Bound states of a waveguide link with two leads

· A · ·
· B C D
E F · ↓
↓ · · ·

The lettered columns are 2, 2, 1 and 2 wide, and the rows, from the top, 1, 1 and 1 high. Each arrow continues its row or column to infinity. With hard walls, bound the eigenvalues λₙ of −∇² below the continuum.

Bounds are rounded outwards (lower ones down, upper ones up).

The leads are 2 wide, so the continuum's edge is π²/4 = 2.467401. Cutting off the leads and separating these pieces, with Neumann conditions on all sides that aren't entirely wall, can only lower any level that lies below the edge:

piece | size | hard on | levels/π²
AB | 2×2 | left, top | (1/4)² + (1/4)² = 1/8; too high: (1/4)² + (3/4)² = 5/8
C | 1×1 | bottom, top | too high: 0 + 1 = 1
D | 2×1 | right, top | too high: (1/4)² + (1/2)² = 5/16
E | 2×1 | left, top | too high: (1/4)² + (1/2)² = 5/16
F | 2×1 | right, bottom | too high: (1/4)² + (1/2)² = 5/16

With one value below 1/4, at most one level lies there. Hard walls around ABF give 13/36, too high to show binding.

Hersch's method gives each shared border its own number p, and adds p∫ψ² over that border to the energy on one side and −p∫ψ² on the other, which changes nothing in total. Each rectangle then separates into intervals with these Robin coefficients at their ends (∞ at walls, 0 at leads), and the lettered part's energy is at least the lowest rectangle's level. The table gives each interval's two coefficients and its ground state, with rounded constants and coordinates measured within the rectangle, and adds up the exact levels, each rounded down.

cell | x ends: ground state | y ends: ground state | level ≥
A | (∞, ∞): sin(πx/2) | (−0.9, ∞): sin(0.542(1−y)) | 2.467 + 0.294 = 2.761
B | (∞, 2.6): sin(1.33x) | (0.3, 0.9): cos(1.01y − 0.29) | 1.779 + 1.027 = 2.806
C | (−2.6, 0.3): cosh(2.62(1−x) + 0.11) | (∞, ∞): sin(πy) | −6.875 + 9.869 = 2.994
D | (−0.3, ∞): sin(0.526(2−x)) | (0, ∞): cos(πy/2) | 0.277 + 2.467 = 2.744
E | (∞, −0.3): sin(0.526x) | (0, ∞): cos(πy/2) | 0.277 + 2.467 = 2.744
F | (0.3, ∞): sin(0.940(2−x)) | (∞, −0.3): sin(1.35y) | 0.883 + 1.829 = 2.712

The lowest is 2.712, which clears the edge.

Cut each lead off. A hard wall at the cut raises the levels. A Robin wall with the coefficient κ = √(t − ε), where t is that lead's threshold, can only lower any level that lies below the energy ε. With ε at the edge, finite elements (Lehmann–Goerisch from below, Ritz from above) bracket the count:

lead kept, in widths | Robin levels ≥ | hard levels ≤ | count | time
0 | 3.188 | 3.211 | 0 | 0.3 s
1/2 | 2.993 | 3.203 | 0 | 0.3 s
3/2 | 2.610 | 3.035 | 0 | 0.3 s

So no level lies below the edge.